The vorticity at which a superconducting ring nucleates in a non-uniform field

The linearized Ginzburg–Landau operator H = (−i∇ − A)² − 6r² acts on the continuum ring 1/3 < r < 1, with ψ = 0 at r = 1/3 and ∂ψ/∂r = 0 at r = 1. The field is B = 8r², in the hole too, plus a line of 0.25 flux quanta at the centre, so A_φ = 0.25/r + 2r³. Which angular factor e^(imφ) has the lowest level E, and what is E?

Bounds are rounded outwards (lower ones down, upper ones up). Gaps come from the printed numbers.

The enclosed flux is Φ = 0.25 + 2r⁴ quanta, and sector m has the potential (m − Φ)²/r² − 6r². Since 89/324 ≤ Φ ≤ 2.25, any m < 0 or m > 3 has a higher potential everywhere than the nearer of those two, and can't be lowest. Put r = 1/3 + (2/3)x and call the radial function f(x). For f > 0 obeying the boundary conditions, a sector's lowest level lies within the range of Hf/f (Barta). When its numerator and denominator are expanded in x^j(1 − x)^(n − j), with n the larger degree, Hf/f is a weighted mean of the ratios of their coefficients. Numerical solutions suggest separating the sectors at 0.7.

m = 1: Hf = [−(26244 + 104976x + 104976x²)f″ − (52488 + 104976x)f′ + (47449 − 92288x − 272768x² − 344576x³ − 114944x⁴ + 114688x⁵ + 114688x⁶ + 65536x⁷ + 16384x⁸)f]/(11664 + 46656x + 46656x²), with f′(1) = 0.
  f = x(15 − 15x + 24x² − 39x³ + 39x⁴ − 23x⁵ + 6x⁶), f′ = 15 − 30x + 72x² − 156x³ + 195x⁴ − 138x⁵ + 42x⁶,
  Hf/f = (81879 − 2410983x + 12603336x² − 13645599x³ − 26940513x⁴ + 59383729x⁵ − 28413770x⁶ − 1220480x⁷ − 651776x⁸ + 1903360x⁹ − 1017344x¹⁰ − 32768x¹¹ − 180224x¹² + 16384x¹³ + 98304x¹⁴)/(174960 + 524880x + 279936x² − 34992x³ − 244944x⁴ − 268272x⁵ + 816480x⁶ − 793152x⁷ + 279936x⁸).
The ratios are 81879/174960 ≈ 0.47, −1264677/2974320 ≈ −0.43, −11288454/23024736 ≈ −0.49, −20658285/107950320 ≈ −0.19, 47197815/343096560 ≈ 0.14, 252273487/782502768 ≈ 0.32, 423791707/1321099632 ≈ 0.32, 298978386/1678006368 ≈ 0.18, −24203655/1612209744 ≈ −0.02, −186905907/1166551632 ≈ −0.16, −114404076/625796928 ≈ −0.18, −15147405/241246512 ≈ −0.06, 7856433/63137232 ≈ 0.12, 1231281/10042704 ≈ 0.12, −426465/734832 ≈ −0.58, all below 0.7.

m = 0: Hf = [−(26244 + 104976x + 104976x²)f″ − (52488 + 104976x)f′ + (145 − 50816x − 148352x² − 178688x³ − 32000x⁴ + 114688x⁵ + 114688x⁶ + 65536x⁷ + 16384x⁸)f]/(11664 + 46656x + 46656x²).
  f = x(7 − 7x + 7x² − 6x³ + 2x⁴), f′ = 7 − 14x + 21x² − 24x³ + 10x⁴,
  Hf/f = (368431 − 1039071x + 472999x² + 4784842x³ − 4955262x⁴ + 564480x⁵ + 551424x⁶ + 293376x⁷ − 293376x⁸ − 114688x⁹ − 49152x¹⁰ + 32768x¹¹ + 32768x¹²)/(81648 + 244944x + 81648x² − 69984x³ + 69984x⁴ − 186624x⁵ + 93312x⁶).
The ratios are 368431/81648 ≈ 4.51, 3382101/1224720 ≈ 2.76, 13359664/8164800 ≈ 1.64, 33420747/32180976 ≈ 1.04, 70319901/83945808 ≈ 0.84, 138840498/153148320 ≈ 0.91, 227391408/200620800 ≈ 1.13, 271793718/190146528 ≈ 1.43, 224033121/129342096 ≈ 1.73, 123230889/61550928 ≈ 2.00, 42865200/19455552 ≈ 2.20, 8286543/3674160 ≈ 2.26, 649539/314928 ≈ 2.06, all above 0.7.

m = 2: Hf = [−(26244 + 104976x + 104976x²)f″ − (52488 + 104976x)f′ + (304705 − 133760x − 397184x² − 510464x³ − 197888x⁴ + 114688x⁵ + 114688x⁶ + 65536x⁷ + 16384x⁸)f]/(11664 + 46656x + 46656x²).
  f = x(18 − 18x + 57x² − 140x³ + 267x⁴ − 407x⁵ + 439x⁶ − 309x⁷ + 127x⁸ − 23x⁹), f′ = 18 − 36x + 171x² − 560x³ + 1335x⁴ − 2442x⁵ + 3073x⁶ − 2472x⁷ + 1143x⁸ − 230x⁹,
  Hf/f = (288378 − 1121418x + 24383865x² − 127379900x³ + 308400499x⁴ − 232201759x⁵ − 409515801x⁶ + 1016278443x⁷ − 800331041x⁸ + 214631657x⁹ − 802816x¹⁰ + 24328064x¹¹ − 20780288x¹² + 5780224x¹³ − 1130496x¹⁴ + 622592x¹⁵ + 573440x¹⁶ − 376832x¹⁷)/(209952 + 629856x + 664848x² + 186624x³ − 758160x⁴ + 1178064x⁵ − 1411344x⁶ − 2111184x⁷ + 7546608x⁸ − 8759664x⁹ + 4852224x¹⁰ − 1073088x¹¹).
The ratios are 288378/209952 ≈ 1.37, 3781008/4199040 ≈ 0.90, 45660585/39296016 ≈ 1.16, 299904955/228509424 ≈ 1.31, 1143733284/924068736 ≈ 1.24, 3023594707/2756331504 ≈ 1.10, 6447606442/6278614560 ≈ 1.03, 11734357947/11153665008 ≈ 1.05, 17469185924/15636571776 ≈ 1.12, 20111797661/17387583120 ≈ 1.16, 17550702849/15326880912 ≈ 1.15, 11791646649/10643924880 ≈ 1.11, 6295823280/5749558848 ≈ 1.10, 2688005493/2363744592 ≈ 1.14, 862155252/713790144 ≈ 1.21, 182408193/149124240 ≈ 1.22, 22364262/19245600 ≈ 1.16, 1646811/1154736 ≈ 1.43, all above 0.7.

m = 3: Hf = [−(26244 + 104976x + 104976x²)f″ − (52488 + 104976x)f′ + (771913 − 175232x − 521600x² − 676352x³ − 280832x⁴ + 114688x⁵ + 114688x⁶ + 65536x⁷ + 16384x⁸)f]/(11664 + 46656x + 46656x²).
  f = x(2 − 2x + 2x² − x³), f′ = 2 − 4x + 6x² − 4x³,
  Hf/f = (1648802 − 2314194x + 431186x² + 247735x³ − 76928x⁴ − 40064x⁵ + 114688x⁶ + 411904x⁷ + 16384x⁸ − 16384x⁹ − 32768x¹⁰ − 16384x¹¹)/(23328 + 69984x + 23328x² − 11664x³ + 46656x⁴ − 46656x⁵).
The ratios are 1648802/23328 ≈ 70.68, 15822628/326592 ≈ 48.45, 67973356/2006208 ≈ 33.88, 172042009/7196688 ≈ 23.91, 283829028/16889472 ≈ 16.81, 318343428/27387072 ≈ 11.62, 245031048/31399488 ≈ 7.80, 127486710/25450848 ≈ 5.01, 43758954/14253408 ≈ 3.07, 10439280/5225472 ≈ 2.00, 2283228/1119744 ≈ 2.04, 373977/104976 ≈ 3.56, all above 0.7.

So the ground state has m = 1. Polynomials fitted to flatten Hf/f about the numerical energies, checked exactly, for it and for m = 2, which lies about 1.26 higher:
degree | E ≥ | E ≤ | m = 2 level ≥ | ≤ | E's gap/splitting | seconds
3 | −5 | 18 | −6 | 40 | 18 | 0.008
4 | −4 | 7 | −7 | 15 | 8.7 | 0.009
6 | −0.7 | 0.7 | −0.6 | 3.4 | 1.1 | 0.01
8 | −0.14 | 0.02 | 0.95 | 1.46 | 0.13 | 0.03
11 | −0.0687 | −0.0640 | 1.181 | 1.202 | 0.0037 | 0.04
15 | −0.066412 | −0.066372 | 1.19136 | 1.19159 | 3.2e-5 | 0.06
20 | −0.066391947 | −0.066391860 | 1.19147332 | 1.19147392 | 6.9e-8 | 0.09

The candidate sectors' lowest levels are about 1.822 (m = 0), −0.066 (m = 1), 1.191 (m = 2) and 5.250 (m = 3). The commutator bound H ≥ B − 6r² would claim 2/9, which is false here: it omits a boundary term.

The lowest sector as B is scaled, with the flux line fixed:
factor | m | lower | upper
0.3 | 1 | −0.1089 | −0.1088
0.55 | 1 | −0.2770 | −0.2769
0.85 | 1 | −0.2091 | −0.2090
1 | 1 | −0.0664 | −0.0663
1.1 | 1 | 0.0682 | 0.0683
So E is lower at factor 0.55 than at 0.3, although the field is stronger.